Ising model on the tetragonal hyperhoneycomb net, with J₁, J₁′, W and h

The infinite tetragonal hyperhoneycomb net has sites (0,1,−1), (0,0,0), (0,0,2), (1,0,3), repeated with periods (2,0,0), (0,2,0) and (1,1,6), with metric R² = 3x² + 3y² + z². Each site has a spin σ = ±1, and H = Σ J σᵢσⱼ + Σ W σᵢσⱼσₖ − Σ h σᵢ, counting each pair once, with couplings labelled by symmetry class. W acts on every image of the triangle (0,1,−1), (0,0,0), (0,2,0) (1 per site).

class | R² | example | pairs per site
1 | 4 | (0,1,−1) to (0,0,0), Δz = ±1 | 1
1′ | 4 | (0,0,0) to (0,0,2), Δz = ±2 | 1/2

Bound the ground-state energy per site, E₀, for (J₁, J₁′, W, h) = (4, 1, 1, 7), (3, −2, 1, 5) and (−3, 3, 1, 3).

With spatial averages M = ⟨σ⟩, C = ⟨σᵢσⱼ⟩ and T = ⟨σᵢσⱼσₖ⟩, the energy per site is E = J₁C₁ + (1/2)J₁′C₁′ + WT − hM. An inequality that holds in every state of a small cluster can be averaged over all the cluster's symmetry images. That makes it a linear constraint on these moments in any configuration, periodic or not. Below, a, b, c, … are the values on a cluster's sites, in order, and brackets give the classes of their pairs. Each step adds a constraint that the last optimum violates, and minimizes E again. The steps were picked from a wider search, with the final certificate known.

For (4, 1, 1, 7), E = −7M + 4C₁ + (1/2)C₁′ + T. Term by term, E ≥ −25/2 at the moments (M, C₁, C₁′, T) = (1, −1, −1, −1).
On the pair a (0,1,−1), b (0,0,0) [in class 1], L₁ = ⟨(1−a)(1−b)⟩ = 1 − 2M + C₁ ≥ 0. It was −2 at the last optimum; now linear programming gives E ≥ −11/2 at (0, −1, −1, −1).
On the triangle a (0,1,−1), b (0,0,0), c (0,2,0), add these lines, whose means follow the arrows:
  b + c → 2M
  ab + ac → 2C₁
  2abc → 2T
Over 2³ states the least sum is −2, so L₂ = 1 + M + C₁ + T ≥ 0. It was −1; now E ≥ −31/6 at (1/3, −1/3, −1, −1).
On (0,0,0), (0,0,2) [in class 1′], L₃ = ⟨(1−a)(1−b)⟩ = 1 − 2M + C₁′ ≥ 0. It was −2/3; now E ≥ −29/6 at (1/3, −1/3, −1/3, −1).
The certificate is E + 29/6 = (10/3)L₁ + (2/3)L₂ + (1/2)L₃ + (1/3)(1 + T), in which no term is negative. From above, a search of periodic cells suggests σ = −1 only where 4x + 2y + z ≡ 0, 5, 6, 7 mod 12 (12-site cell). Per cell 8 of 12 and 4 of 6 pairs are antiparallel, which matches the optimum, so E₀ = −29/6.
Relative to the ordering energy (a uniformly random configuration’s energy minus this one’s), 29/6, the gap went 159%, 14%, 6.9%, 0, and dropping one constraint reopens it to 138% (L₁), 14% (L₂) or 6.9% (L₃). For general couplings the multipliers are (J₁ − J₁′ + h)/3 on L₁, (2J₁ + J₁′ − h)/3 on L₂, J₁′/2 on L₃ and (3W + h − 2J₁ − J₁′)/3 on (1 + T). Varying h alone, the proof holds for 6 ≤ h ≤ 9. Below 6 the structure is beaten by σ = −1 only where z ≡ 2 mod 3 (4-site cell), with moments (0, −1, −1, 0).

For (3, −2, 1, 5), E = −5M + 3C₁ − C₁′ + T. With L₁ to L₃, E ≥ −14/3 at (1/3, −1/3, 1, −1).
The certificate is E + 14/3 = (8/3)L₁ + (1/3)L₂ + (1 − C₁′) + (2/3)(1 + T). Take σ = −1 only where x − y ≡ 0 mod 3 (12-site cell). Per cell 8 of 12 and 0 of 6 pairs are antiparallel, which matches the optimum, so E₀ = −14/3.
Relative to the ordering energy, 14/3, dropping one constraint reopens the gap to 114% (L₁) or 7.1% (L₂). The simpler choice of σ = −1 only where z ≡ 0 mod 2 (4-site cell) has moments (0, −1, 1, 0), so the certificate's nonzero term is 1 + T = 1, and it lies (2/3)·1 = 2/3 above the lower bound.

For (−3, 3, 1, 3), E = −3M − 3C₁ + (3/2)C₁′ + T. With L₁ to L₃, E ≥ −11/2 at (1, 1, 1, −1).
On the sites of L₂, add:
  −(b + c) → −2M
  −(ab + ac) → −2C₁
  2abc → 2T
Over 2³ states the least sum is −2, so L₄ = 1 − M − C₁ + T ≥ 0. It was −2; now E ≥ −9/2 at (0, 1, −1, 0).
The certificate is E + 9/2 = L₃ + L₄ + 2(1 − C₁) + (1/2)(1 + C₁′). Take σ = −1 only where 2x + z ≡ 0, 3 mod 4 (4-site cell). Per cell 0 of 4 and 2 of 2 pairs are antiparallel, which matches the optimum, so E₀ = −9/2.
Relative to the ordering energy, 9/2, the gap went 22%, 0, and dropping one constraint reopens it to 44% (L₃) or 22% (L₄). As M = −(1/2)L₃ + (1/2)(1 + C₁′), any configuration within ε of E₀ has −(1/2)ε ≤ M ≤ ε.

The searches whose results were kept took 0.6 s.